Three lower bounds compared for a cosh-type well in four-dimensional hyperbolic space

(a) A particle in four-dimensional hyperbolic space of curvature −1 has H = −∇² + V with V = (1/2) cosh²r − 8 sech²r (ħ²/2m = 1), where r is the distance from a fixed point. E₀ is its lowest energy. Bound E₀ by a solvable potential, by a factorization and by Temple's inequality.
(b) As in (a), with V = 9 cosh²r − 8 sech²r.

Bounds are rounded outwards (lower ones down, upper ones up), and energy variances are rounded up. Gaps, percentages and ratios of misses come from the rounded numbers as printed.

(a) The ground state has no node, so work among radial states. Here ∇²ψ = ψ″ + 3ψ′ coth r, with weight sinh³r. Put y = sech²r ∈ (0, 1], so that y′ = −2y tanh r, tanh²r = 1 − y and V = 1/(2y) − 8y.

The Pöschl–Teller potential V₀ = −12y has levels eₙ = 9/4 − (3/2 − 2n)² for n < 3/4, and a continuum from 9/4. Since
  y(V − V₀ − 14/5) = 1/2 − 14y/5 + 4y² = 4(y − 7/20)² + 1/100 ≥ 0
min–max gives E₀ ≥ 14/5.

For real W(r), integrating ‖ψ′ + Wψ‖² by parts gives H = A†A + U, with A = d/dr + W and U = V + div W − W², where div W = W′ + 3W coth r. As A†A ≥ 0, E₀ ≥ inf U, and a number lies under U if the difference can be written with no negative term. With W = (a + by + ky²) tanh r, U = 1/(2y) + 3a − a² + (a² − 2ab + a + b − 8)y + (2ab − 2ak − b² + 3b − k)y² + (2ak + b² − 2bk + 5k)y³ + (2bk − k²)y⁴ + k²y⁵, and inf U is largest near a = 3.67, b = −2.21 and k = 1.45. For W = (11/3 − 13y/6 + 4y²/3) tanh r,
  div W = 11 + 3y/2 − 47y²/6 + 20y³/3 and W² = 121/9 − 88y/3 + 1093y²/36 − 81y³/4 + 68y⁴/9 − 16y⁵/9
  U = 1/(2y) − 22/9 + 137y/6 − 1375y²/36 + 323y³/12 − 68y⁴/9 + 16y⁵/9
  y(U − 463/144) = 1/2 − 815y/144 + 137y²/6 − 1375y³/36 + 323y⁴/12 − 68y⁵/9 + 16y⁶/9 = (y − 3/4)²[(y − 1/4)²[(16/9)(y − 9/8)² + 6205/666] + (363/74)(y − 31/198)²] + (79/432)(y − 3/8)² ≥ 0
so E₀ ≥ 463/144 > 3.21.

Let E₁ be the next level in this sector. The Pöschl–Teller potential V₀ = −20y has levels eₙ = 9/4 − (5/2 − 2n)² for n < 5/4, and a continuum from 9/4. Since
  y(V − V₀ − 24/5) = 1/2 − 24y/5 + 12y² = 12(y − 1/5)² + 1/50 ≥ 0
min–max gives E₁ ≥ 2 + 24/5 = 34/5. If E₁ ≥ ρ, then (H − E₀)(H − ρ) ≥ 0, so a state of mean energy η < ρ and variance σ² gives Temple's bounds η − σ²/(ρ − η) ≤ E₀ ≤ η.

For ψ = (1 − y/2)φ with φ = (sech r)^(9/2), (H − 4)ψ = (1/(2y) − 11 + 241y/8 − 163y²/8)φ. Averaging over the normalized φ², ⟨yⁿ⁺¹⟩/⟨yⁿ⟩ = (n + 3)/(n + 5), so ⟨1/y²⟩ = 6, ⟨1/y⟩ = 2, ⟨y⟩ = 3/5, ⟨y²⟩ = 2/5, ⟨y³⟩ = 2/7 and ⟨y⁴⟩ = 3/14. Then
  ‖ψ‖² = ⟨1 − y + y²/4⟩ = 1 − 3/5 + 1/10 = 1/2
  (ψ, (H − 4)ψ) = ⟨1/(2y) − 45/4 + 285y/8 − 567y²/16 + 163y³/16⟩ = 1 − 45/4 + 171/8 − 567/40 + 163/56 = −39/280
  ‖(H − 4)ψ‖² = ⟨1/(4y²) − 11/y + 1209/8 − 5465y/8 + 86769y²/64 − 39283y³/32 + 26569y⁴/64⟩ = 3/2 − 22 + 1209/8 − 3279/8 + 86769/160 − 39283/112 + 79707/896 = 5707/4480
so η = 4 + (−39/280)/(1/2) = 521/140 and σ² = (5707/4480)/(1/2) − (39/140)² < 2.48. Thus E₀ ≥ 521/140 − 2.48/(34/5 − 521/140) > 2.91.

So 3.21 ≤ E₀ ≤ 3.73, a gap of 4.8% of the zero-point energy (10.9). Numerically (uncertified) E₀ ≈ 3.443. On the same scale the lower bounds 2.80, 3.21 and 2.91 miss it by 5.9%, 2.1% and 4.9%, and the upper by 2.6%. Here the factorization comes 0.533/0.233 ≈ 2.3 times closer than Temple's inequality.

(b) Put y = sech²r ∈ (0, 1], so that y′ = −2y tanh r, tanh²r = 1 − y and V = 9/y − 8y.

The Pöschl–Teller potential V₀ = −30y has levels eₙ = 9/4 − (7/2 − 2n)² for n < 7/4, and a continuum from 9/4. Since
  y(V − V₀ − 225/8) = 9 − 225y/8 + 22y² = 22(y − 225/352)² + 63/5632 ≥ 0
min–max gives E₀ ≥ −10 + 225/8 = 145/8.

With W = (a + by) tanh r, U = 9/y + 3a − a² + (a² − 2ab + a + b − 8)y + (2ab − b² + 3b)y² + b²y³, and inf U is largest near a = 6.55 and b = −2.05. For W = (19/3 − 11y/6) tanh r,
  div W = 19 + 9y/2 − 11y²/2 and W² = 361/9 − 190y/3 + 319y²/12 − 121y³/36
  U = 9/y − 190/9 + 359y/6 − 385y²/12 + 121y³/36
  y(U − 379/20) = 9 − 7211y/180 + 359y²/6 − 385y³/12 + 121y⁴/36 = (y − 3/5)²[(1 − y)(1111/45 − 121y/36) + 247/900] + (33/2500 − 8y/1125) ≥ 0
so E₀ ≥ 379/20 = 18.95.

The Pöschl–Teller potential V₀ = −56y has levels eₙ = 9/4 − (11/2 − 2n)² for n < 11/4, and a continuum from 9/4. Since
  y(V − V₀ − 83/2) = 9 − 83y/2 + 48y² = 48(y − 83/192)² + 23/768 ≥ 0
min–max gives E₁ ≥ −10 + 83/2 = 63/2.

For ψ = φ = sech⁶r, (H + 18)ψ = (9/y + 34y)φ. Averaging over the normalized φ², ⟨yⁿ⁺¹⟩/⟨yⁿ⟩ = (2n + 9)/(2n + 13), so ⟨1/y²⟩ = 99/35, ⟨1/y⟩ = 11/7, ⟨y⟩ = 9/13 and ⟨y²⟩ = 33/65. Then
  (ψ, (H + 18)ψ) = ⟨9/y + 34y⟩ = 99/7 + 306/13 = 3429/91
  ‖(H + 18)ψ‖² = ⟨81/y² + 612 + 1156y²⟩ = 8019/35 + 612 + 38148/65 = 649743/455
so η = −18 + 3429/91 = 1791/91 and σ² = 649743/455 − (3429/91)² < 8.13. Thus E₀ ≥ 1791/91 − 8.13/(63/2 − 1791/91) > 18.99.

So 18.99 ≤ E₀ ≤ 19.69, a gap of 3.8% of the zero-point energy (18.5). Numerically (uncertified) E₀ ≈ 19.472. On the same scale the lower bounds 18.12, 18.95 and 18.99 miss it by 7.3%, 2.8% and 2.6%, and the upper by 1.2%.